Ground-state bootstrap of three planar rotors with antiferromagnetic coupling

The angles φⱼ have period 2π, and nⱼ = −i ∂/∂φⱼ has no cut-off. H = n₁² + n₂² + n₃² + V, with
  V = 0.5 cos(φ₁ − φ₃) + 0.5 cos(φ₁ − φ₂) + 2 cos 3φ₁ − cos 3φ₃.
Bound the ground energy E₀ on both sides.

Bounds are rounded outwards (lower ones down, upper ones up). Gaps and growth factors come from the printed numbers.

The ground state is invariant under (φ₁, φ₂, φ₃) → (−φ₁, −φ₂, −φ₃). For an angle θ, write i[H, θ] = 2κm with [θ, m] = i, and V′ = i[m, V]. The stationarity of m sin tθ is the recursion 2κt⟨m cos tθ m⟩ = ⟨V′ sin tθ⟩ − ½κt³⟨cos tθ⟩. For instance, at t = 1:
  θ = 3φ₁: κ = 9, m = (1/3)n₁, V′ = (−sin(φ₁ − φ₃) − sin(φ₁ − φ₂) − 12 sin 3φ₁)/6
    ⟨m cos θ m⟩ = (−12 − 54⟨cos 3φ₁⟩ − ⟨cos(2φ₁ + φ₂)⟩ − ⟨cos(2φ₁ + φ₃)⟩ + ⟨cos(4φ₁ − φ₃)⟩ + ⟨cos(4φ₁ − φ₂)⟩ + 12⟨cos 6φ₁⟩)/216
  θ = φ₁ − φ₃: κ = 2, m = 0.5n₁ − 0.5n₃, V′ = −0.5 sin(φ₁ − φ₃) − 0.25 sin(φ₁ − φ₂) − 3 sin 3φ₁ − 1.5 sin 3φ₃
    ⟨m cos θ m⟩ = (−2 − 8⟨cos(φ₁ − φ₃)⟩ − ⟨cos(φ₂ − φ₃)⟩ − 12⟨cos(2φ₁ + φ₃)⟩ + 6⟨cos(φ₁ + 2φ₃)⟩ + 2⟨cos(2φ₁ − 2φ₃)⟩ + ⟨cos(2φ₁ − φ₂ − φ₃)⟩ + 12⟨cos(4φ₁ − φ₃)⟩ − 6⟨cos(φ₁ − 4φ₃)⟩)/32
  θ = φ₁ − φ₂: κ = 2, m = 0.5n₁ − 0.5n₂, V′ = −0.25 sin(φ₁ − φ₃) − 0.5 sin(φ₁ − φ₂) − 3 sin 3φ₁
    ⟨m cos θ m⟩ = (−2 − 8⟨cos(φ₁ − φ₂)⟩ − ⟨cos(φ₂ − φ₃)⟩ − 12⟨cos(2φ₁ + φ₂)⟩ + ⟨cos(2φ₁ − φ₂ − φ₃)⟩ + 2⟨cos(2φ₁ − 2φ₂)⟩ + 12⟨cos(4φ₁ − φ₂)⟩)/32

For a real periodic F, H is the local energy ε = (H exp F)/exp F plus a positive form in the operators ∂ⱼ − ∂ⱼF. Take
  F = −0.08 cos(φ₁ − φ₃) − 0.15 cos(φ₁ − φ₂) − 0.18 cos 3φ₁ + 0.11 cos 3φ₃
  ∂₁F = 0.08 sin(φ₁ − φ₃) + 0.15 sin(φ₁ − φ₂) + 0.54 sin 3φ₁
  ∂₂F = −0.15 sin(φ₁ − φ₂)
  ∂₃F = −0.08 sin(φ₁ − φ₃) − 0.33 sin 3φ₃
  ε = −0.22915 + 0.34 cos(φ₁ − φ₃) + 0.2 cos(φ₁ − φ₂) − 0.012 cos(φ₂ − φ₃) + 0.38 cos 3φ₁ − 0.081 cos(2φ₁ + φ₂) − 0.0432 cos(2φ₁ + φ₃) + 0.0264 cos(φ₁ + 2φ₃) − 0.01 cos 3φ₃ + 0.0064 cos(2φ₁ − 2φ₃) + 0.012 cos(2φ₁ − φ₂ − φ₃) + 0.0225 cos(2φ₁ − 2φ₂) + 0.0432 cos(4φ₁ − φ₃) + 0.081 cos(4φ₁ − φ₂) − 0.0264 cos(φ₁ − 4φ₃) + 0.1458 cos 6φ₁ + 0.05445 cos 6φ₃
A sum of squares proves ε ≥ −1.13, so E₀ ≥ −1.13.

At level L, an operator O combines products of up to L of V's exponentials, and of up to L − 1 with one nⱼ. Every state has ⟨O†O⟩ ≥ 0, and the ground state is stationary and has ⟨O†[H, O]⟩ ≥ 0 too. The least and greatest ⟨H⟩ that they allow bound E₀, by exactly checked semidefinite duals. The gap is from the lower bound to the best trial energy, relative to the energy gained from V, −E₀ ≈ 0.404.

L | operators | lower, from ⟨O†O⟩ alone | lower | upper | gap | seconds
1 | 12 | −0.915 | −0.546 | none | 0.35 | 0.09
2 | 68 | −0.416 | −0.4055 | 4.975 | 0.0037 | 16

Trial states give E₀ ≤ −0.272 (a product state) and E₀ ≤ −0.4040 (all |nⱼ| ≤ 9). With constraints left out at level 2:

restriction | lower | distance from the best trial energy grows by
no exponential multiplies an nⱼ | −0.419 | ×10
only multiples of one term's angle | −0.419 | ×10
⟨O†[H, O]⟩ ≥ 0 only at level 1, stationarity kept | −0.4101 | ×4.1

The constraints bound other means too. The last two columns are uncertified.

mean of | certified at level 2, with ⟨H⟩ ≤ the trial energy | an optimum of ⟨O†O⟩ ≥ 0 at level 1 | product state
cos(φ₁ − φ₂) | [−0.274, −0.242] | −0.46 | 0 within 10⁻⁴
cos(φ₁ − φ₃) | [−0.295, −0.244] | −0.59 | 0 within 10⁻⁴
cos 3φ₁ | [−0.228, −0.214] | −0.37 | −0.21
cos 3φ₃ | [0.1101, 0.1178] | 0.28 | 0.11